Two-electron density-matrix bounds for the azide ion (N₃⁻), (16e, 12o)

The model geometry is linear, with these bond lengths in Å: N1–N2, N2–N3 1.18. H is the Coulomb Hamiltonian of 16 electrons in the 12 natural orbitals of a ¹Ag CASSCF/cc-pVDZ solution, with 3 inner orbitals (2 ag, 1 b₁u) kept full. This finite model is defined by its integrals in double precision, and its lower bounds say nothing about the continuum.

Orbitals (D2h labels; main atomic weights):
1 (b₁u): mainly s (σ); N1/N3 2s 77%, N2 2p 14%
2 (ag): mainly s (σ); N1/N3 2s 86%, N2 2s 11%
3 (ag): σ(N–N); N1/N3 2p 53%, N2 2s 43%
4 (b₂u), 5 (b₃u): π(N–N); N2 2p 60%, N1/N3 2p 39%
6 (b₁u): σ(N–N); N1/N3 2p 55%, N2 2p 43%
7 (b₂g), 8 (b₃g): nonbonding π; N1/N3 2p 98%
9 (b₂u), 10 (b₃u): π*(N–N); N1/N3 2p 61%, N2 2p 39%
11 (ag): σ*(N–N); N2 2s 44%, N1/N3 2p 44%
12 (b₁u): σ*(N–N); N2 2p 40%, N1/N3 2p 36%

The determinant Φ with occupations |222222220000⟩ lies at −163.2658 hartree. E is H's lowest singlet eigenvalue, in millihartree (mEh) from there, and −E will be called the correlation energy. How closely does each positivity condition bound E, and what does it forbid?

Energy bounds are rounded outwards (lower ones down, upper ones up). The gaps and percentages that follow come from the printed numbers, and are rounded down where marked ≥.

⟨H⟩ is linear in the one- and two-electron density matrices (the moments), so its minimum under conditions that every state obeys is a lower bound, here certified in interval arithmetic. The minimizing moments are called the optimum. With annihilators a, occupations n = a†a and their total N, ⟨B†B⟩ ≥ 0 for any linear combination B of monomials aa (D), a†a† (Q) or a†a (G). For aaa (T1) or a†aa (T2), the three-electron terms cancel in ⟨B†B + BB†⟩ ≥ 0. The moments are spin-invariant, and obey the sum rules ⟨X(N − 16)⟩ = ⟨XS_z⟩ = 0 for X = 1 or a†a. So the 16 electrons form 36 singlet and 84 triplet pairs, and the 8 holes 10 and 18. The 858 distinct moments fill blocks of these sizes.
operators | Ag | B₁g | B₂g | B₃g | Au | B₁u | B₂u | B₃u
D, Q, spin 0 | 20 | 5 | 9 | 9 | 4 | 13 | 9 | 9
D, Q, spin 1 | 8 | 5 | 9 | 9 | 4 | 13 | 9 | 9
G, spin 0 | 28 | 10 | 18 | 18 | 8 | 26 | 18 | 18
G, spin 1 | 28 | 10 | 18 | 18 | 8 | 26 | 18 | 18
T1, spin 1/2 | 89 | 54 | 71 | 71 | 54 | 89 | 72 | 72
T1, spin 3/2 | 28 | 27 | 30 | 30 | 27 | 28 | 25 | 25
T2, spin 1/2 | 270 | 162 | 214 | 214 | 162 | 270 | 218 | 218
T2, spin 3/2 | 117 | 81 | 101 | 101 | 81 | 117 | 97 | 97

H couples Φ by V = 240 mEh to a function with occupations |222222111100⟩ that lies Δ = 1001 above it, so those two alone reach about Δ/2 − √(V² + Δ²/4) = −55. Full CI (9,189 ¹Ag functions) gives a state Ψ with the leading weights |222222220000⟩ 0.887, |222222111100⟩ 0.026, |222222202000⟩ 0.014, |222222020200⟩ 0.014, |222112221100⟩ 0.0061, |222221211010⟩ 0.0051 and occupations 1.997, 1.997, 1.983, 1.974, 1.974, 1.972, 1.930, 1.930, 0.097, 0.097, 0.031, 0.016. Ψ proves E ≤ −214.715 and is numerically exact, so a lower bound's gap to that is its own slack. Among cheaper upper bounds, CISD (95 functions) gives −188, CISDT (555 functions) gives −200.5 and CISDTQ (2,199 functions) gives −213.07.

In the ladder, Pauli caps each spin orbital at one electron. An eigenvalue is the least value of a condition's mean square over B with coefficients of norm 1, and the last column has those below −10⁻⁵ of the next two conditions, at each optimum.
conditions | E ≥ | gap | gap over −E | seconds | eigenvalues
D | −28059 | 27844.285 | 12968% | 0.4 | Q −6.8, G −55
D+Pauli | −20222 | 20007.285 | 9318% | 0.4 | Q −1.0, G −14
DQ | −1427 | 1212.285 | 565% | 0.4 | G −1.8, T1 −0.39
DG | −297.0 | 82.285 | 38% | 0.7 | Q −0.11, T1 −0.10
DQG | −242.7 | 27.985 | 13% | 0.5 | T1 −0.0076, T2 −0.0090
DQG+T1 | −236.8 | 22.085 | 10% | 1.3 | T2 −0.0070
DQG+T2 | −216.363 | 1.648 | 0.77% | 14 | –
DQG+T1+T2 | −216.363 | 1.648 | 0.77% | 13 | –

D alone lets orbital 2 [mainly s (σ)] hold 5.24 electrons, and Pauli closes 28% of the D gap.

The D+Pauli optimum violates Q, for example on orbitals 2 [mainly s (σ)] and 7 [nonbonding π]. For B = a†₂↑a†₇↓, B†B = (1−n₂↑)(1−n₇↓) = 1 − n₂↑ − n₇↓ + n₂↑n₇↓ has the rounded mean 0.000 in Ψ, but −0.999 in that optimum. In all, Q closes 94% of the D+Pauli gap. Imposing this inequality alone gives E ≥ −20183, or 0.2% of the gain from Q. All of Q on these 2 orbitals gives E ≥ −20039, or 1.0% of that gain.

The DQ optimum violates G, for example on orbitals 7, 8 [nonbonding π] and 9, 10 [π*(N–N)]. Take B₁ = a†₉↑a₈↑ and B₂ = a†₇↑a₁₀↑.
rounded mean of | Ψ | DQ
B₁†B₁ = n₈↑(1−n₉↑) = n₈↑ − n₈↑n₉↑ | 0.950 | 0.620
B₂†B₂ = (1−n₇↑)n₁₀↑ = n₁₀↑ − n₇↑n₁₀↑ | 0.034 | 0.142
B₁†B₂ = a†₈↑a₉↑a†₇↑a₁₀↑ = −a†₇↑a†₈↑a₁₀↑a₉↑ | −0.070 | −0.513
In the last column the cross term's size exceeds the Cauchy–Schwarz limit √(0.620×0.142) = 0.297. For B = B₁ + B₂, ⟨B†B⟩ = 0.620 + 0.142 − 2×0.513 = −0.264, against 0.844 in Ψ. In all, G closes 98% of the DQ gap. Imposing this 2×2 block alone gives E ≥ −1424, or 0.3% of the gain from G. All of G on these 4 orbitals gives E ≥ −1364, or 5.3% of that gain.

The DG optimum violates Q, for example on orbitals 7, 8 [nonbonding π]. For B = a†₇↑a†₈↑, B†B = (1−n₇↑)(1−n₈↑) = 1 − n₇↑ − n₈↑ + n₇↑n₈↑ has the mean 0.007 in Ψ, but −0.026 in that optimum. In all, Q closes 66% of the DG gap. Imposing this inequality alone gives E ≥ −295.1, or 3.5% of the gain from Q. All of Q on these 2 orbitals gives E ≥ −295.1, or 3.5% of that gain.

The DQG optimum violates T1, for example on orbitals 6 [σ(N–N)] and 11, 12 [σ*(N–N)]. Take B₁ = a₁₂↑a₁₁↓a₁₁↑ and B₂ = a₁₂↑a₆↓a₆↑ (braces are anticommutators).
rounded mean of | Ψ | DQG
{B₁†, B₁} = n₁₁↑n₁₁↓n₁₂↑ + (1−n₁₁↑)(1−n₁₁↓)(1−n₁₂↑) = 1 − n₁₁↑ − n₁₁↓ − n₁₂↑ + n₁₁↑n₁₁↓ + n₁₁↑n₁₂↑ + n₁₁↓n₁₂↑ | 0.9662 | 0.9703
{B₂†, B₂} = n₆↑n₆↓n₁₂↑ + (1−n₆↑)(1−n₆↓)(1−n₁₂↑) | 0.0030 | 0.0006
{B₁†, B₂} = [n₁₂↑ + (1−n₁₂↑)]a†₁₁↑a†₁₁↓a₆↓a₆↑ = a†₁₁↑a†₁₁↓a₆↓a₆↑ | −0.0347 | −0.0510
In the last column the cross term's size exceeds the Cauchy–Schwarz limit √(0.9703×0.0006) = 0.0241. For B = B₁ + 13B₂, ⟨B†B + BB†⟩ = 0.9703 + 169×0.0006 − 26×0.0510 = −0.2543, against 0.5710 in Ψ. In all, T1 closes 21% of the DQG gap. Imposing this 2×2 block alone gives E ≥ −242.5, or 3.4% of the gain from T1. All of T1 on these 3 orbitals gives E ≥ −242.4, or 5.1% of that gain.

The DQG optimum violates T2, for example on orbitals 6 [σ(N–N)] and 11, 12 [σ*(N–N)]. Take B₁ = a†₆↓a₁₂↑a₁₁↑ and B₂ = a†₁₁↓a₁₂↑a₆↑.
rounded mean of | Ψ | DQG
{B₁†, B₁} = (1−n₆↓)n₁₁↑n₁₂↑ + n₆↓(1−n₁₁↑)(1−n₁₂↑) = n₆↓ − n₆↓n₁₁↑ − n₆↓n₁₂↑ + n₁₁↑n₁₂↑ | 0.9672 | 0.9714
{B₂†, B₂} = n₆↑(1−n₁₁↓)n₁₂↑ + (1−n₆↑)n₁₁↓(1−n₁₂↑) | 0.0029 | 0.0000
{B₁†, B₂} = −[n₁₂↑ + (1−n₁₂↑)]a†₁₁↑a†₁₁↓a₆↓a₆↑ = −a†₁₁↑a†₁₁↓a₆↓a₆↑ | 0.0347 | 0.0510
In the last column B₂ has a mean square of about zero, which by Cauchy–Schwarz leaves no room for such a cross term. For B = B₁ − 12B₂, ⟨B†B + BB†⟩ = 0.9714 + 144×0.0000 − 24×0.0510 = −0.2526, against 0.5520 in Ψ. In all, T2 closes 94% of the DQG gap. Imposing this 2×2 block alone gives E ≥ −242.4, or 1.1% of the gain from T2. All of T2 on these 3 orbitals gives E ≥ −242.3, or 1.5% of that gain.

The DQG+T1 optimum violates T2, for example on orbitals 4, 5 [π(N–N)], 7, 8 [nonbonding π] and 9, 10 [π*(N–N)]. Take B₁ = a†₉↓a₁₀↑a₅↑, B₂ = a†₄↓a₁₀↑a₅↑ and B₃ = a†₈↓a₁₀↑a₇↑.
rounded mean of | Ψ | DQG+T1
{B₁†, B₁} = n₅↑(1−n₉↓)n₁₀↑ + (1−n₅↑)n₉↓(1−n₁₀↑) = n₉↓ − n₅↑n₉↓ + n₅↑n₁₀↑ − n₉↓n₁₀↑ | 0.0251 | 0.0265
{B₂†, B₂} = (1−n₄↓)n₅↑n₁₀↑ + n₄↓(1−n₅↑)(1−n₁₀↑) | 0.0018 | 0.0034
{B₃†, B₃} = n₇↑(1−n₈↓)n₁₀↑ + (1−n₇↑)n₈↓(1−n₁₀↑) | 0.0015 | 0.0015
{B₁†, B₂} = −[n₅↑n₁₀↑ − (1−n₅↑)(1−n₁₀↑)]a†₄↓a₉↓ = (1 − n₅↑ − n₁₀↑)a†₄↓a₉↓ | 0.0035 | 0.0043
{B₁†, B₃} = −[n₁₀↑ + (1−n₁₀↑)]a†₅↑a†₈↓a₉↓a₇↑ = −a†₅↑a†₈↓a₉↓a₇↑ | −0.0036 | −0.0057
{B₂†, B₃} = [n₁₀↑ + (1−n₁₀↑)]a†₅↑a†₈↓a₇↑a₄↓ = a†₅↑a†₈↓a₇↑a₄↓ | −0.0007 | 0.0015
For B = B₁ − 2B₂ + 3B₃, the last column gives ⟨B†B + BB†⟩ = 0.0265 + 4×0.0034 + 9×0.0015 − 4×0.0043 − 6×0.0057 − 12×0.0015 = −0.0158, against 0.0186 in Ψ. In all, T2 closes 93% of the DQG+T1 gap. Imposing this 3×3 block alone gains next to nothing. All of T2 on these 6 orbitals gives E ≥ −235.7, or 5.4% of the gain from T2.

The optima's moments, here and above, are uncertified. In this selection, n with no arrow counts both spins, and S is an orbital's spin.
rounded mean of | Ψ | DQG+T1+T2 | DQG+T1 | DQG | DQ
n₁ | 1.997 | 1.997 | 1.994 | 1.995 | 1.863
n₂ | 1.997 | 1.997 | 1.995 | 1.995 | 1.831
n₃ | 1.983 | 1.983 | 1.980 | 1.977 | 1.704
n₄, n₅ | 1.974 | 1.974 | 1.968 | 1.969 | 1.840
n₆ | 1.972 | 1.972 | 1.972 | 1.971 | 1.556
n₇, n₈ | 1.930 | 1.928 | 1.919 | 1.915 | 1.519
n₉, n₁₀ | 0.097 | 0.100 | 0.114 | 0.119 | 0.564
n₁₁ | 0.031 | 0.032 | 0.037 | 0.037 | 0.847
n₁₂ | 0.016 | 0.016 | 0.019 | 0.020 | 0.353
a†₁₀↑a†₁₀↓a₇↓a₇↑ | −0.118 | −0.119 | −0.132 | −0.137 | −0.478
a†₉↑a†₉↓a₄↓a₄↑ | −0.062 | −0.062 | −0.074 | −0.070 | −0.172
a†₁₂↑a†₁₂↓a₆↓a₆↑ | −0.036 | −0.037 | −0.042 | −0.052 | −0.071
S₇·S₁₀ | −0.025 | −0.024 | −0.025 | −0.023 | 0.074
S₄·S₉ | −0.009 | −0.009 | −0.007 | −0.008 | −0.041

So −216.363 ≤ E ≤ −214.715. CISD provably holds at least 188/242.7 ≥ 77.4% of the correlation energy by DQG, and 188/216.363 ≥ 86.8% by DQG+T1+T2.